A two-dimensional donor with Rashba and Dresselhaus couplings, in an in-plane Zeeman field

In effective atomic units, H = ½p² + 0.25σ_xp_y − 0.75σ_yp_x − 2σ_x − 1/r, with Pauli matrices σ. The Rashba and Dresselhaus constants are 0.5 and −0.25, with x along [110]. Enclose E, the lowest level with even parity under x → −x combined with σ_x, in the 2D continuum.

Bounds, including intermediate ones, are rounded outwards (lower ones down, upper ones up), and each ε up to which W ≥ 0 is proved is rounded down. Gaps and percentages come from the printed numbers.

Without the attraction, H₀ has the lowest band ½p² − √((0.25p_y − 2)² + (0.75p_x)²). At its minimum the spin lies along the field, and the energy is E₀ = −0.25²/2 − 2 = −65/32. Below, a label (m, spin) stands for its normalized projection on the mirror sector, so that m = 0 with ↑ has the spinor (|↑⟩ + |↓⟩)/√2.

Absorbing the coupling into a matrix gauge field costs at most (0.0625 + 0.5625)/2, so the diamagnetic inequality gives E ≥ −2 − 0.3125 − 2 = −4.3125. Giving 0.4p² to the attraction puts its lowest level in this sector, n = 1/2, at −2/0.8. Then the band of H₀ − 0.4p² starts at −0.75²/0.4 − 0.2·2²/1 = −2.20625. Together, E ≥ −4.707. From above, the trial function e^(−λr) with n, m, spin = 1/2, 0, ↑ has ⟨H⟩ = 0.5λ² − 2λ − 2, and λ = 2 gives E ≤ −4.

To prove E ≥ ε, show that H − ε has no negative eigenvalue. For a share t of the kinetic energy, write H − ε = [t(p² + λ²)/2 − 1/r] + W. The bracket is diagonal in the Sturmians, which are Coulomb functions with the common exponent λ and ⟨1/r⟩ = 1. Its entries are tλn − 1, with n = radial nodes + |m| + ½, so only the first few are negative. If W ≥ 0, then W ≥ WP(PWP)⁻¹PW for any projector P (Aronszajn), and with P on a few Sturmians that leaves a finite matrix. For one function φ, with w = ⟨s, Wφ⟩ on each Sturmian s, the determinant changes sign, so that one negative eigenvalue is lifted, if ⟨φ, Wφ⟩ + Σw²/(tλn − 1) < 0. Sturmians left out of a table have w = 0.

Take t = 0.81, λ = 2.2 and ε = −4.248. Then the band of H₀ − 0.405p² starts at −0.75²/0.38 − 0.19·2²/1 ≥ −2.24027. That is at least ε + tλ²/2 = −2.2878, so W ≥ 0. For the single Sturmian φ with n, m, spin = 1/2, 0, ↑,
  Wφ = [0.209/r + 1.828 + 0.25σ_xp_y − 0.75σ_yp_x − 2σ_x]φ.
The table has each operator's element between s and φ at λ = 1. By scaling, w is their sum with the weights 1.828/2.2 ≈ 0.83091, 0.25, −0.75 and −2/2.2 ≈ −0.90909, plus 0.209 for s = φ.
s (n, m, spin) | overlap | σ_xp_y | σ_yp_x | σ_x | w | tλn − 1 | w²/(tλn − 1)
1/2, 0, ↑ | 1/2 | 0 | 0 | 1/2 | 0.16991 | −0.109 | −0.26486
3/2, 0, ↑ | −1/2 | 0 | 0 | −1/2 | 0.039090 | 1.673 | 9.13e-4
3/2, 1, ↑ | 0 | √2/4 | √2/4 | 0 | −0.17678 | 1.673 | 0.018680
3/2, 1, ↓ | 0 | √2/4 | −√2/4 | 0 | 0.35355 | 1.673 | 0.074715
The last column and ⟨φ, Wφ⟩ = 0.16991 add up to −6.4e-4 < 0. That lifts the bracket's only negative entry, so E ≥ −4.248.

A mixture φ = Σ c·s does better, at t = 0.66, λ = 2.5 and ε = −4.17. Then the band of H₀ − 0.33p² starts at −0.25²/0.68 − 2 = −569/272. That covers ε + tλ²/2 = −2.1075. With ⟨X⟩ for ⟨s, Xφ⟩ at λ = 2.5,
  w = ⟨s, Wφ⟩ = 0.85·n·c + 1.045⟨1⟩ + 0.25⟨σ_xp_y⟩ − 0.75⟨σ_yp_x⟩ − 2⟨σ_x⟩.
s (n, m, spin) | c | ⟨1⟩ | ⟨σ_xp_y⟩ | ⟨σ_yp_x⟩ | ⟨σ_x⟩ | w | tλn − 1 | w²/(tλn − 1)
1/2, 0, ↑ | 10 | 2.200 | −0.3536 | 0.3536 | 2.200 | 1.795 | −0.175 | −18.41
3/2, 0, ↑ | −1 | −2.600 | 0 | 0 | −2.600 | 1.208 | 1.475 | 0.9893
3/2, 1, ↑ | 0 | 0 | 3.5355 | 3.5355 | −0.60000 | −0.5678 | 1.475 | 0.2186
3/2, 1, ↓ | −1 | −0.6000 | 3.536 | −3.536 | 0 | 1.634 | 1.475 | 1.810
5/2, 0, ↑ | 0 | 0.40000 | 0.35355 | −0.35355 | 0.40000 | −0.02845 | 3.125 | 2.6e-4
5/2, 1, ↑ | 0 | 0 | −0.6124 | −0.6124 | 0.3464 | −0.3866 | 3.125 | 0.048
5/2, 1, ↓ | 0 | 0.3464 | −0.6124 | 0.6124 | 0 | −0.2504 | 3.125 | 0.020
5/2, 2, ↑ | 0 | 0 | −0.8660 | −0.8660 | 0 | 0.4330 | 3.125 | 0.060
Here Σ cw = 15.11 and the last column sums to −15.26. Their total is negative, so E ≥ −4.17.

Now P takes all Sturmians with n ≤ N. The upper bound is Rayleigh–Ritz's in the same shells, with its own λ, and both are checked in interval arithmetic.
N | functions | λ | t | lower | upper | gap/binding | seconds, given λ
1/2 | 1 | 2.3 | 0.78 | −4.236 | −4.00 | 0.11 | 0.009
3/2 | 4 | 2.6 | 0.61 | −4.1577 | −4.1523 | 0.0025 | 0.009
5/2 | 9 | 2.6 | 0.61 | −4.156227 | −4.15602 | 9.7e-5 | 0.009
9/2 | 25 | 2.6 | 0.61 | −4.156152145 | −4.156152060 | 4.0e-8 | 0.01
The binding energy obeys 2.124902060 ≤ E₀ − E ≤ 2.124902145, and relative gaps use its lower end. The earlier lower bounds fall short of the best upper one by 7.4% (diamagnetic inequality), 26% (shared kinetic energy), 4.3% (one-function projection) and 0.65% (mixture).

Perturbation theory from −2 adds −2 at first order, and −0.3125 (|m| = 1) at second order. Its total, −4.313, is below the best lower bound by 7.4% of the binding energy.

At N = 5/2 and λ = 2.6, a small t leaves more Sturmians with tλn < 1, and a large t makes W ≥ 0 fail sooner:
t | 1/(tλ) | W ≥ 0 is proved up to ε = | lower
0.06 | 6.41 | −2.237 | none found
0.2 | 1.92 | −2.716 | −4.1574
0.3 | 1.28 | −3.059 | −4.15663
0.61 | 0.631 | −4.142 | −4.156227
0.8 | 0.481 | −4.911 | −4.911

The best Ritz function's moments (uncertified), with the first trial's in brackets, are ⟨1/r⟩ ≈ 4.12 (4.00), ⟨r⟩ ≈ 0.479 (0.500), ⟨σ_xp_y⟩ ≈ −0.239 (0), ⟨σ_yp_x⟩ ≈ 0.347 (0) and ⟨σ_x⟩ ≈ 0.967 (1.00). The weights of abs(m) = 0, 1 and 2 are 0.9727, 0.0268 and 4.4e-4.

Other levels, bounded the same way:
sector | level | lower | upper | level − E ≥ | ≤
odd mirror parity | 1 | −2.3441 | −2.3440 | 1.8120 | 1.8122

Varying the Zeeman field:
Zeeman field | E₀ | binding at least | at most
0 | −9/32 | 2.0257 | 2.0258
1 | −33/32 | 2.1706 | 2.1707
2 | −65/32 | 2.1249 | 2.1250
4 | −4.03125 | 2.0824 | 2.0825
8 | −8.03125 | 2.0498 | 2.0499
So the binding energy isn't monotonic in it.